15 repelling beads joined by 18 springs into two beads bridged by strands of 1, 4, 4, 4 and 5 springs

Classical beads a to o move in three dimensions. Each of the springs ab, ae, bc, bh, bk, bo, cd, cf, ci, cl, de, fg, gh, ij, jk, lm, mn, no has the energy r²/2, and each of the 105 pairs of beads adds 1/r³, r being their distance. Springs can cross. Enclose the lowest energy E₀.

Bounds are rounded outwards (lower ones down, upper ones up), the best c down, and energies in other dimensions up. Unless stated otherwise, gaps come from the printed bounds.

For any w > 0, 1/r³ ≥ m(w) − wr²/2 with m = (5/2)(w/3)^(3/5), and equality at w = 3/r⁵. Giving each pair a weight w leaves Σ m(w) plus a quadratic form in the positions, with the matrix Ω = L − L(w), where L is the springs' graph Laplacian and L(w) that of the weights. So Ω ⪰ 0 proves E₀ ≥ Σ m(w).

Equal weights. The degrees are 2, 5, 5, 2, 2, 2, 2, 2, 2, 2, 2, 2, 2, 2, 2, and det(λ − L) = λ(λ − 1)(λ − 2)²(λ − 3)(λ² − 4λ + 2)²(λ³ − 8λ² + 15λ − 5)(λ³ − 12λ² + 41λ − 39). Its lowest nonzero root, 0.4242, must cover the eigenvalue 15w of L(w), so w = 0.02828 and E₀ ≥ 15.98.

Paths. There are 18, 33, 39, 15 pairs at graph distances D = 1, 2, 3, 4. Try w = c/D⁵. By Cauchy–Schwarz a pair's r² is at most D times the sum of r² along a shortest path, so it loads each spring there by c/D⁴, shared equally among such paths. The loads, divided by c, are
bc: 1 + 8/16 + (27/2)/81 + 3/256 = 1.6784
bo cl: 1 + 5/16 + (21/2)/81 + 6/256 = 1.4656
ab bh bk cd cf ci: 1 + 5/16 + 9/81 + 3/256 = 1.4353
lm no: 1 + 2/16 + (9/2)/81 + 6/256 = 1.204
ae de fg gh ij jk: 1 + 2/16 + 3/81 + 2/256 = 1.1698
mn: 1 + 2/16 + (3/2)/81 + 3/256 = 1.1552
Loads up to 1 keep Ω ⪰ 0, so c ≈ 0.5958. The unrounded c gives m ≈ 0.9478, 0.1185, 0.0351, 0.0148 and E₀ ≥ 22.56. Testing Ω directly allows c = 0.79, for 26.72.

Free weights. E is convex in the Gram matrix of the beads, so its minimum in 14 dimensions is easy to find, and its unrounded distances give the best w, here rounded down.
pairs | D | r | w | m | r in 3D
ab bh bk cd cf ci | 1 | 1.417 | 0.524 | 0.8775 | 1.43
ae de fg gh ij jk | 1 | 1.312 | 0.77 | 1.1055 | 1.31–1.32
bc | 1 | 1.551 | 0.334 | 0.6698 | 1.56
bo cl | 1 | 1.430 | 0.501 | 0.8542 | 1.45
lm no | 1 | 1.323 | 0.739 | 1.0786 | 1.33
mn | 1 | 1.310 | 0.778 | 1.1124 | 1.31
ac bd bf bi ch ck | 2 | 2.273 | 0.0494 | 0.2128 | 2.28–2.29
ad fh ik | 2 | 2.036 | 0.0858 | 0.2963 | 2.02–2.04
ah ak df di fi hk | 2 | 2.270 | 0.0497 | 0.2135 | 1.99–2.82
ao dl fl ho il ko | 2 | 2.266 | 0.0502 | 0.2148 | 1.99–2.79
be bg bj ce cg cj | 2 | 2.356 | 0.0413 | 0.1911 | 2.38
bl co | 2 | 2.425 | 0.0357 | 0.1751 | 2.44
bn cm | 2 | 2.546 | 0.028 | 0.1513 | 2.57
ln mo | 2 | 2.233 | 0.0539 | 0.2242 | 2.24
af ai dh dk fk hi | 3 | 3.049 | 0.0113 | 0.0878 | 2.84–3.47
ag aj dg dj ef eh ei ek fj gi gk hj | 3 | 3.152 | 0.00964 | 0.0798 | 2.83–3.80
al do fo hl io kl | 3 | 3.188 | 0.0091 | 0.0771 | 3.00–3.59
an dm fm hn im kn | 3 | 3.316 | 0.00748 | 0.0686 | 2.96–3.99
bm cn | 3 | 2.917 | 0.0141 | 0.1003 | 2.94
el eo gl go jl jo | 3 | 3.223 | 0.00862 | 0.0746 | 2.93–3.82
lo | 3 | 2.472 | 0.0324 | 0.1652 | 2.48
am dn fn hm in km | 4 | 3.696 | 0.00435 | 0.0495 | 3.38–4.32
eg ej gj | 4 | 3.618 | 0.00484 | 0.0528 | 3.16–4.51
em en gm gn jm jn | 4 | 3.968 | 0.00305 | 0.0400 | 3.49–4.85
Ω has the diagonal 0.358, 2.243, 2.243, 0.358, 0.306, 0.358, 0.306, 0.358, 0.358, 0.306, 0.358, 0.434, 0.342, 0.342, 0.434, and exact elimination finds only the positive pivots 0.358, 1.61, 2.01, 0.231, 0.01, 0.221, 0.08, 0.006, 0.183, 0.07, 0.004, 0.08, 0.007, 0.005. So E₀ ≥ 28.39. Weights of 14 digits (0.02 s) give 28.41, and with the best of 150 descents in 3D,
28.41 ≤ E₀ ≤ 28.80.

Relative to the upper bound, the gap is 45% with equal weights, 22% with paths, 7.2% with the best c and 1.4% with free weights. The relaxed optimum spans 4 dimensions (numerically), with Σx² = 19.3, 11.7, 11.7, 11.3 along its principal axes. The trial has Σx² = 25.5, 18.1, 11.3. Of the gap, from unrounded values, under 0.1% is the quadratic form Ω, and the tangents lose over 99.9%, led by the rows of ah (28.4%), ao (26.1%) and ag (14.7%). The best energies found in 1D (103.15) and in 2D (33.40) obey the same bound.